Weighted clusters for the spin-1/2 J–Q model on a modulated simple cubic lattice, J = (1, 1, 0.2, 0.5), Q = 0.5

Spins 1/2 sit on an infinite simple cubic lattice with a periodic pattern of couplings. Its 3D cell has four sites (A1, A2, B1, B2), and B1(1,0,0) is B1 shifted by (1,0,0) cells. Each cell's twelve bonds form four symmetry classes:
class 1, J₁ = 1: A1–A2 (making dimers)
class 2, J₂ = 1: A1–B1, A1–B1(1,0,0), A1–B1(0,−1,0), A1–B1(1,−1,0), A2–B2, A2–B2(1,0,0), A2–B2(0,−1,0), A2–B2(1,−1,0) (making sheets)
class 3, J₃ = 0.2: B1–B2 (making dimers)
class 4, J₄ = 0.5: A1–B2(0,−1,−1), A2–B1(1,0,1) (making dimers)
H = Σ J Sᵢ·Sⱼ − Q Σ R counts each bond once, with Q = 0.5 and ħ = 1. Each cell has a term R on the rings A1–B1–A1(0,1,0)–B1(1,0,0), A1–B1(1,−1,0)–A1(1,0,0)–B1(1,0,0), A2–B2–A2(0,1,0)–B2(1,0,0) and A2–B2(1,−1,0)–A2(1,0,0)–B2(1,0,0). On a ring 1–2–3–4, R = Π₁₂Π₃₄ + Π₁₄Π₂₃, with the singlet projector Πᵢⱼ = 1/4 − Sᵢ·Sⱼ. Bound the ground-state energy per site, e.

Bounds are rounded outwards (lower ones down, upper ones up). Unless stated otherwise, gaps and percentages come from the printed numbers.

Let c₁, c₂, c₃, c₄ be the means of ⟨S·S⟩ over each class and r that of ⟨R⟩ over the rings. Then e = 0.25 c₁ + 2c₂ + 0.05 c₃ + 0.25 c₄ − 0.5 r. One bond has S·S = −3/4, 1/4 at total spin 0, 1, with levels −0.75, 0.25 in classes 1 and 2; −0.15, 0.05 in class 3; −0.375, 0.125 in class 4. R lies between 0 and 3/2. Term by term, e ≥ −(13/4) × 0.75 − (1/4) × 0.15 − (1/2) × 0.375 = −2.6625.

Any state bounds e from above. These repeat a unit along the given cell vectors, perhaps with commuting or disjoint gates on top, so that interval arithmetic can evaluate them on the infinite lattice.
optimized unit | repeated by | e ≤
eight unentangled spins | (1,1,2) (1,0,0) (0,1,0) | −0.8875 + 10⁻⁶
one 16-site cluster | (1,1,0) (1,−1,0) (0,1,2) | −1.0222
one 16-site cluster joined by four 4-site gates | (1,1,0) (1,−1,0) (0,1,2) | −1.1237

For Anderson's cluster bound, spread one cell's total couplings, 1 for c₁, 8 for c₂, 0.2 for c₃, 1 for c₄ and −2 for r, over the matching terms in a cluster, to make an operator W. Averaged over its symmetry copies, ⟨W⟩ = 4e in the ground state, so e ≥ λ/4 for its lowest eigenvalue λ. The weights can be tuned, and other terms added with weights that cancel over equivalent places, since neither changes that average. These are five of 38 clusters tried with tuned weights, each the best trade-off of bound and simplicity in its size range, except IV, picked as a weaker contrast:
I, B1 with its six neighbours and three further sites: B1, A1(−1,1,0), A1, A1(−1,0,0), A1(0,1,0), A2(−1,0,−1), B2, A2(−1,1,0), B1(−1,0,0), B1(0,1,0)
II, a class-2 bond with its ten neighbours: A1, B1, A2(−1,0,−1), B2(0,−1,−1), A2, B2, A1(−1,0,0), A1(0,1,0), B1(1,0,0), B1(0,−1,0), A1(−1,1,0), B1(1,−1,0)
III, a class-2 bond with its ten neighbours and one further site: A1, B1, A2(−1,0,−1), B2(0,−1,−1), A2, B2, A1(−1,0,0), A1(0,1,0), B1(1,0,0), B1(0,−1,0), A1(−1,1,0), B1(1,−1,0), B2(1,−1,0)
IV, A1 with its six neighbours and six further sites: A1, A2, B2(0,−1,−1), B1(0,−1,−1), A2(−1,−1,−2), B1, B1(1,0,0), B1(0,−1,0), B1(1,−1,0), A1(1,0,0), A1(−1,0,0), A1(0,1,0), A1(0,−1,0)
V, A1 with its six neighbours and nine further sites: A1, A2, B2(0,−1,−1), B1(0,−1,−1), B1, B1(1,0,0), B1(0,−1,0), B1(1,−1,0), A1(1,0,0), A1(−1,0,0), A1(0,1,0), A1(0,−1,0), A2(0,0,−1), A2(−1,0,−1), A2(0,−1,−1), A2(−1,−1,−1)

The table has certified lower bounds on e, with the number of free weights in brackets. The gap is from a row's best bound to the best trial state's energy, relative to 1.0612, that state's depth below the infinite-temperature energy −0.0625.
cluster | sites | bonds by class | equal weights | tuned weights | added pair terms | added four-site terms | gap | seconds
I | 10 | 1+9+1+1 | −1.5565 | −1.3212 (5) | −1.3035 (14) | −1.2978 (109) | 16% | 3
II | 12 | 1+11+1+2 | −1.5496 | −1.2790 (8) | −1.2640 (25) | not run | 13% | 2
III | 13 | 1+12+2+2 | −1.5266 | −1.2769 (10) | −1.2531 (32) | not run | 12% | 4
IV | 13 | 1+12+1+2 | −1.4456 | −1.2864 (2) | −1.2857 (3) | none free | 15% | 1
V | 16 | 1+16+1+5 | −1.3568 | −1.2622 (3) | −1.2495 (8) | not run | 12% | 27
On V, tuned weights close 41% of the gap from −1.3568 and added pair terms 5.4%. The 12 sites of II beat the 13 of IV by 0.0217.

Number the sites of V from 1 to 16. Each row's terms share its weight evenly.
for | terms | equal weight | mean in a ground state of that W | tuned weight
c₁ | 1–2 | 1 | −0.309 | 1
c₂ | 1–5, 1–6, 1–7, 1–8 | 2 | −0.323 | 7.9
c₂ | 3–13, 3–14, 3–15, 3–16 | 2 | −0.369 | 2.3
c₂ | 5–10, 5–11, 6–9, 6–11, 7–10, 7–12, 8–9, 8–12 | 4 | −0.420 | −2.2
c₃ | 3–4 | 0.2 | −0.229 | 0.2
c₄ | 1–3 | 0.2 | −0.106 | 1.4
c₄ | 5–14, 6–13, 7–16, 8–15 | 0.8 | −0.149 | −0.4
r | 1–5–11–6, 1–8–9–6, 10–7–1–5, 12–7–1–8 | −2 | 0.933 | −2
Equal weights let c₂ be −0.420 on 5–10 but −0.323 on the equivalent 1–5. Tuning gives these two terms the weights −0.28 and 2.0, and both means become −0.361 in a mixture of the tuned W's lowest states. For total Sᶻ = 0, 1, 2, 3, 4, W's lowest levels are −5.0488, −5.0488, −5.0488, −4.9880, −4.8944, and no other sector goes below the least of them. With these rounded weights, interval Cholesky factorization proves W ≥ −5.0489, so e ≥ −1.2623. The table's −1.2622 comes from a separate certificate, with the weights tuned to seven decimals.

That optimum still tells apart operators that the lattice makes equivalent. Added terms equalize the sets (a), (b) and (c) in turn, each the best of up to four tried, using three of the five further free weights.
set | added terms | mean just before its turn | weight
(a) | S·S on 1–9, 1–10, 1–11, 1–12 | 0.218 | −1.02
(a) | S·S on 13–14, 13–15, 14–16, 15–16 | 0.249 | 1.02
(b) | S·S on 1–13, 1–14, 1–15, 1–16 | 0.158 | −0.57
(b) | S·S on 9–13, 9–15, 10–14, 10–16, 11–13, 11–14, 12–15, 12–16 | 0.197 | 0.57
(c) | S·S on 3–9, 3–10, 3–11, 3–12 | −0.134 | 0.51
(c) | S·S on 5–13, 5–16, 6–14, 6–15, 7–14, 7–15, 8–13, 8–16 | −0.183 | −0.51
The eight earlier weights are now 1, 6.31, 4.39, −2.7, 0.2, 1.04, −0.04, −2. With this rounding, W ≥ −5.0040, so e ≥ −1.2510, a gain of 0.0113. With unrounded weights, the three steps bring 44%, 28% and 28% of the gain. The table's −1.2495 comes from a separate certificate, with all eight free weights tuned to seven decimals.

The best lower bound is the table's entry for V with added pair terms, whose certificate isn't printed. So −1.2495 ≤ e ≤ −1.1237, which is 0.2362 to 0.3620 below the unentangled state's −0.8875. Diagonalizing 20 sites with periods (1,2,0) (1,0,1) (1,−1,−1) gives an uncertified −1.1462.
uncertified mean | optimum of cluster V | best trial state | difference × coefficient in e
c₁ | −0.2344 | −0.2138 | 0.0052
c₂ | −0.3607 | −0.3261 | 0.0692
c₃ | −0.2036 | −0.1853 | 0.0009
c₄ | −0.1433 | −0.1844 | −0.0103
r | 0.8469 | 0.7257 | 0.0606
The last column adds up to 0.1256, which differs from cluster V's gap of 0.1258 owing to rounding.

Retuning cluster III, without added terms, at other values of Q gives these bounds, beside some of its uncertified means:
Q | e ≥ | r
−0.1 | −0.7846 | 0.73
0.1 | −0.9390 | 0.81
0.3 | −1.1047 | 0.85
0.7 | −1.4533 | 0.89
0.9 | −1.6324 | 0.90
1.3 | −1.9963 | 0.92
Used as a trial state at another Q, the original ground state has energy e + (−r)(Q − 0.5), which can't be below that row's bound. Since e ≤ −1.1237, Q = 1.3 gives r ≤ (−1.9963 + 1.1237)/(−0.8) ≤ 1.091 and Q = −0.1 gives r ≥ (−0.7846 + 1.1237)/0.6 ≥ 0.565.